Cutting an 11-site piece of the triangular lattice into fragments: lower bounds in the attractive Hubbard model

The sites, with one orbital each, lie on a triangular grid:

               1   2
 3   4   5   6   7   8
   9          10  11

The 17 nearest-neighbour bonds are 1–2, 3–4–5–6–7–8, 10–11, 1–6, 1–7, 2–7, 2–8, 3–9, 4–9, 6–10, 7–10, 7–11 and 8–11. The Hamiltonian is H = −t Σ hᵢⱼ + U Σ nᵢ↑nᵢ↓, where hᵢⱼ = Σσ (c†ᵢσ cⱼσ + h.c.) hops along a bond. Here t = 1 and U = −6, so energies are in units of t.

We bound E₀, the lowest energy of this finite lattice model with 11 electrons, using interacting pieces of at most four sites.

Bounds are rounded outwards (lower ones down, upper ones up, after a tiny safety margin that can shift even round values). Gaps and percentages come from the printed numbers.

From above, the best determinant found gives −36.067 and a Lanczos vector of spin 1/2 over 213,444 determinants gives E₀ ≤ −37.811, with a hopping energy of −11.8. For a lower bound, put xᵢ = nᵢ − 1 and qᵢ = xᵢ²/2. Since Σxᵢ = 0, the on-site terms equal −6Σqᵢ, and any multiple μΣxᵢ can be subtracted. If H is cut into pieces, E₀ is at least the sum of their lowest eigenvalues, each taken over all electron numbers N and spins S (Anderson's bound).

Start with the bonds. Each term is shared equally among those of the 17 pieces that contain it. Here μ = 0. Like pieces share a row.

piece | how many | N, S | energy ≥
−h₁₂ − 2(q₁ + q₂) | 4 | 2, 0 | −3.2361
−h₁₆ − 2q₁ − (3/2)q₆ | 2 | 2, 0 | −3.0581
−h₁₇ − 2q₁ − q₇ | 5 | 2, 0 | −2.8861
−h₃₄ − 3q₃ − 2q₄ | 3 | 2, 0 | −3.6085
−h₃₉ − 3(q₃ + q₉) | 1 | 2, 0 | −4.0001
−h₅₆ − 3q₅ − (3/2)q₆ | 1 | 2, 0 | −3.4197
−h₆₇ − (3/2)q₆ − q₇ | 1 | 2, 0 | −2.7204

So E₀ ≥ −4×3.2361 − 2×3.0581 − 5×2.8861 − 3×3.6085 − 4.0001 − 3.4197 − 2.7204 = −54.4568. The pieces' ground states disagree: ⟨q₆⟩ is 0.325 in {6, 7} but 0.373 in {5, 6} (the symmetry-averaged trial state has 0.344). Moving a little of a term to the piece where it contributes the higher energy raises the sum.

The next table tunes the shares, then adds a free-electron piece that spans the whole graph (its minimum is −Σ|one-electron levels|), and then lets overlapping pieces trade terms Sᵢ·Sⱼ, xᵢxⱼ and longer hops that cancel in the sum. Each entry has its own tuned μ.

pieces | how many | sites in each | equal | tuned | free piece | trades | gap/hopping energy | seconds
bonds | 17 | 2 | −54.46 | −54.32 | −46.31 | −46.31 | 72% | 0.8
connected triples | 28 | 3 | −46.52 | −43.70 | −43.07 | −42.87 | 43% | 3.4
connected sets of four | 40 | 4 | −44.96 | −41.05 | −41.05 | −40.76 | 25% | 14

For the connected sets of four, the three steps remove 55%, 0% and 4% of the equal shares' gap.

Here is a whole certificate on the bonds, with the shares from the column “free piece” rounded. Here μ = 0.7. One piece is left with no terms. Pieces that come out identical are added into one. Copies are images under the symmetries of H. A piece's slack is its mean in the symmetry-averaged trial state less its bound.

piece | copies | N, S | energy ≥ | slack
−0.4h₁₂ − 2.8q₁ − 2.5q₂ − 0.1x₁ | 2 | 2, 0 | −2.909 | 0.460
−0.2h₁₆ − 3.2q₁ + 0.1q₆ | 2 | 2, 0 | −1.648 | 0.316
−0.4q₇ | 1 | 0, 0 or 2, 0 | −0.201 | 0.051
−0.2h₂₇ − 2.4q₇ | 2 | 2, 0 | −1.322 | 0.312
−0.4h₂₈ − 3.5q₂ − 3q₈ − 0.1(x₂ + x₈) | 2 | 4, 0 | −3.451 | 0.603
−0.3h₃₄ − 4.2q₃ + 0.1q₄ + 0.1(x₃ + x₄) | 2 | 0, 0 | −2.251 | 0.268
−0.3h₃₉ − 1.8(q₃ + q₉) − 0.1(x₃ + x₉) | 1 | 4, 0 | −2.001 | 0.188
−0.9h₄₅ − 6.2q₄ − 4q₅ − 0.2x₄ − 0.3x₅ | 1 | 2, 0 | −5.687 | 0.707
−0.7h₅₆ − 2q₅ − 6.2q₆ − 0.3x₅ − 0.2x₆ | 1 | 4, 0 | −4.601 | 0.999
−0.8q₇ | 1 | 0, 0 or 2, 0 | −0.401 | 0.102
−0.6(h₁₂ + h₂₈ + h₈,₁₁ + h₁₀,₁₁) − 0.8(h₁₆ + h₂₇ + h₆,₁₀ + h₇,₁₁) − (h₁₇ + h₆₇ + h₇₈ + h₇,₁₀) − 0.7(h₃₄ + h₃₉ + h₄₉) − 0.1h₄₅ − 0.3h₅₆ − 0.6(x₁ + x₂ + x₁₀ + x₁₁) − 0.7(x₃ + x₄ + x₇ + x₉) − 0.1x₅ − 0.5(x₆ + x₈) | 1 | free | −10.608 | 2.883

So E₀ ≥ −2×2.909 − 2×1.648 − 0.201 − 2×1.322 − 2×3.451 − 2×2.251 − 2.001 − 5.687 − 4.601 − 0.401 − 10.608 = −46.661. The slacks of all copies add up to 8.848, which is this certificate's gap up to rounding, and 33% of that lies in the free piece. The best entry in the table of all the cuts gives −40.76 ≤ E₀ ≤ −37.811.